Sum-rule bounds on the polarizability of hydrogen selenide

Hydrogen selenide, H₂Se, lies in the yz plane, with z pointing from Se along the bisector of its two equal bonds. It has Se–H = 1.48 Å and ∠HSeH = 91°. Ĥ is the Coulomb Hamiltonian of 8 electrons (28 more are frozen) in 8 orbitals: 8a₁² 4b₂² 9a₁² 4b₁² of Hartree–Fock (RHF) in aug-cc-pVDZ, and the 4 virtual combinations spanning their coupled response to an electric field along z. Its rounded integrals define a finite-basis problem, not the continuum one. Energies are in Eh, with totals counted from E(RHF) = −2400.974 Eh. The Fock levels are 8a₁ −0.929 (77% on Se), 4b₂ −0.551 (52% on H), 9a₁ −0.478 (76% on Se), 4b₁ −0.359 (100% on Se), v₁ 0.134, v₂ 0.157, v₃ 0.302 and v₄ 0.434. Percentages are uncertified weights of orbitals on sets of like atoms and, below, of vectors in excitations i → a of the RHF determinant (only the largest are listed).

ψ is the lowest of 492 ¹A₁ states (in C₂v). An excited state n, at ω above it, has strength s = |⟨n|Z|ψ⟩|², where Z sums the electrons' coordinates. Bound α_zz = 2Σs/ω in atomic units, from the sums m_k = Σsωᵏ, which are expectation values in ψ, and a sharp floor under ω. Bounds are rounded outwards. Widths are taken from the printed bounds; other table entries, intermediate steps and diagnostics use unrounded values.

Z takes ψ into 491 excited ¹A₁ states, as 45% 9a₁ → v₂, 27% 4b₁ → v₃ and 25% 4b₂ → v₁. The lowest (77% 9a₁ → v₂) has ω ≥ Δ = 0.380. Both ψ and Δ come from an untimed diagonalization, and are then verified. The sums are m₀ = 7.08963, m₁ = 3.40056, m₂ = 1.65918 and m₃ = 0.838214. Putting every ω at Δ gives Unsöld's α_zz ≤ 2m₀/Δ = 14.179/0.380 ≈ 37.4. The mean is a₁ = m₁/m₀ = 0.47965, so by convexity α_zz ≥ 14.179/0.47965 ≈ 29.56. With the variance b₁² = m₂/m₀ − a₁² ≈ 0.00396, the worst case is a 2×2 matrix with elements a₁, b₁ and a* that has one level at Δ. That needs a* = 0.380 + 0.00396/(0.47965 − 0.380) ≈ 0.420, so α_zz ≤ 14.179/(0.47965 − 0.00396/0.4198) ≈ 30.16. From m₃ the true element is a₂ ≈ 1.029, and 14.179/(0.47965 − 0.00396/1.029) ≈ 29.80 is a lower bound again. In general the sums through m_2k fix k Lanczos steps, and α_zz = 2m₀/(a₁ − b₁²/(a₂ − b₂²/…)). As the derivatives of 1/ω alternate in sign, this is too low when cut off after a_k (Gauss), and too high when closed by the a* that puts a pole at Δ (Radau):
k | a_k | b_k | a* | α_zz ≥ | ≤ | width/middle
1 | 0.4797 | 0.06295 | 0.4198 | 29.56 | 30.16 | 2.0%
2 | 1.029 | 0.5762 | 0.9248 | 29.80 | 29.94 | 0.47%
3 | 1.470 | 0.6979 | 1.273 | 29.868 | 29.903 | 0.12%
4 | 1.722 | 0.7247 | 1.550 | 29.8909 | 29.8989 | 0.027%

The 4 steps take 2 ms. At k = 2, Gauss puts the rounded strengths 7.000 at 0.473 and 0.090 at 1.036, and Radau 1.124 at 0.380, 5.953 at 0.496 and 0.013 at 1.558. The uncertified spectrum's main lines are 0.690 at 0.381 (77% 9a₁ → v₂), 0.256 at 0.415 (54% 4b₁ → v₃) and 6.01 at 0.487 (50% 4b₂ → v₁). Radau's pole at Δ gives 20% of its bound, and the real level 12% of α_zz. The upper side has 25% of the unrounded slack. The oscillator strengths sum to 2m₁ = 6.80, against 8 active electrons.

For comparison, coupled Hartree–Fock with all electrons and all of aug-cc-pVDZ gives α_zz = 29.2 (uncertified). At a frequency ν < 0.380, 2/ω becomes 1/(ω − ν) + 1/(ω + ν). At k = 4, the ν² coefficient of α_zz lies in [136.32, 136.99], and α_zz(ν) in:
ν | k = 1 | k = 2 | k = 4
0.11 | [31.20, 32.05] | [31.50, 31.72] | [31.640, 31.659]
0.23 | [38.3, 41.1] | [39.00, 39.93] | [39.51, 39.68]
0.34 | [59.4, 87.6] | [61.6, 75.0] | [65.6, 71.3]